Lowest energy at 6 flux quanta per cell in a rectangular lattice with plane group p2mg

A spinless charge in the infinite plane has H = (−i∇ − A)² + V, with

V = −0.6 C₁ − 0.4 C₂
C₁ = cos y
C₂ = sin x sin 2y

The coordinates are the phases bᵢ·r of the cell's reciprocal basis, so ∇² = ∂x² + 2∂y², with energies in units of ħ²b₁²/2m. Reciprocal vectors G = (h, j) have integer entries, and |G|² = h² + 2j². Lengths are in units of 1/b₁. The field B = curl A is uniform, and B times the cell's area is 2π × 6. Bound the bottom E₀ of the spectrum.

Bounds are rounded outwards (lower ones down, upper ones up) unless marked ≈, and the factors exp(−X/2) and √(1 − exp(−X)) below are rounded up. Percentages come from the printed numbers.

The cell's area is 4π²/√2, so B ≈ 1.3504745, and without V the Landau levels are (2n + 1)B. Term by term V ≥ −(0.6×1 + 0.4×1) = −1, and subdividing the cell proves V ≥ v = −0.869. Hence E₀ ≥ B + v ≥ 0.481. By the diamagnetic inequality, E₀ is also at least its value with no field, which plane waves put above −0.092. To mix the two, let K = (−i∇ − A)² ≥ B and write H = 0.9K + (0.1K + V). The bracket is at least the bottom of −0.1∇² + V, which plane waves put above −0.421. So E₀ ≥ 0.9B − 0.421 ≥ 0.794, better than either.

Let P project on the lowest Landau level. It turns a wave exp(iG·r) into exp(−X/2) times a unitary, with X = |G|²/2B. These are the waves of V and V²:

wave | G² | sum of coefficients' sizes ≤ | X | exp(−X/2) ≤
C₁ | 2 | 1 | 0.740 | 0.691
C₂ | 9 | 1 | 3.3322 | 0.189
C₃ = sin x sin y | 3 | 1 | 1.111 | 0.574
C₄ = cos 2x | 4 | 1 | 1.481 | 0.477
C₅ = cos 2y | 8 | 1 | 2.96 | 0.228
C₆ = sin x sin 3y | 19 | 1 | 7.03 | 0.030
C₇ = cos 4y | 32 | 1 | 11.8 | 0.003
C₈ = cos 2x cos 4y | 36 | 1 | 13.3 | 0.002

So ‖PVP‖ ≤ 0.6×0.691 + 0.4×0.189 = 0.4902. Each wave leaks out of the level with amplitude √(1 − exp(−X)), so the squared coupling to higher levels is at most (0.6×0.724 + 0.4×0.982)² ≤ 0.685. It's also at most ‖PV²P‖, and
V² = 0.22 + 0.24 C₃ − 0.04 C₄ + 0.18 C₅ + 0.24 C₆ − 0.04 C₇ + 0.04 C₈
makes that at most 0.22 + 0.24×0.574 + 0.04×0.477 + 0.18×0.228 + 0.24×0.03 + 0.04×0.003 + 0.04×0.002 ≤ 0.426. The two blocks of H are at least B − 0.4902 ≥ 0.8602 and 3B + v ≥ 3.1824. The 2×2 matrix with that diagonal and squared coupling 0.426 gives E₀ ≥ 0.689, which is no improvement. From above, the level's Gaussian state damps each wave by exp(−X). Centred at (0, 0)π, where C₁ ≈ 1.00 and C₂ ≈ 0, it gives E₀ ≤ 1.065.

The unitaries for (1, 0) and (0, 1) commute up to exp(±2πi × 1/6), so they reduce to 6×6 clock and shift matrices, times phases exp(iθ₁) and exp(iθ₂). Now let P keep N levels. At each θ, Ritz's method gives an upper bound. Any E < (2N + 1)B + v is a lower one if no eigenvalue falls below it on subtracting [PV²P − (PVP)²]/[(2N + 1)B + v − E] (Schur). The best state's energy is stationary in θ, so a grid of half-spacing δ misses it by at most ½Σ|V(G)|(|h| + |j|)²δ² ≈ 2.10δ², an allowance that the lower bounds include.

N | (2N + 1)B + v | E₀ ≥ | E₀ ≤ | width/(B − E₀) | allowance for θ | time
1 | 3.18 | 0.881 | 0.927 | 10% | 0.00020 | 0.5 s
2 | 5.88 | 0.905 | 0.926 | 4.8% | 0.00020 | 0.7 s
4 | 11.29 | 0.9104 | 0.9127 | 0.52% | 2.2×10⁻⁵ | 2.7 s
8 | 22.09 | 0.910943 | 0.911013 | 0.016% | 2.2×10⁻⁵ | 4.5 s
14 | 38.29 | 0.910949 | 0.910972 | 0.0052% | 2.2×10⁻⁵ | 11 s

So 0.910949 ≤ E₀ ≤ 0.910972, and the lattice lowers the energy by between 0.439502 and 0.439526. The lowest level's upper bound alone finds 96% of the proved 0.439502. At other fields:

flux quanta | B | E₀ | B − E₀
0 | 0 | [−0.092, −0.091] | [0.091, 0.092]
3 | 0.6752 | [0.350, 0.352] | [0.323, 0.326]
6 | 1.3504745 | [0.910949, 0.910972] | [0.439502, 0.439526]
12 | 2.7009 | [2.152, 2.153] | [0.547, 0.549]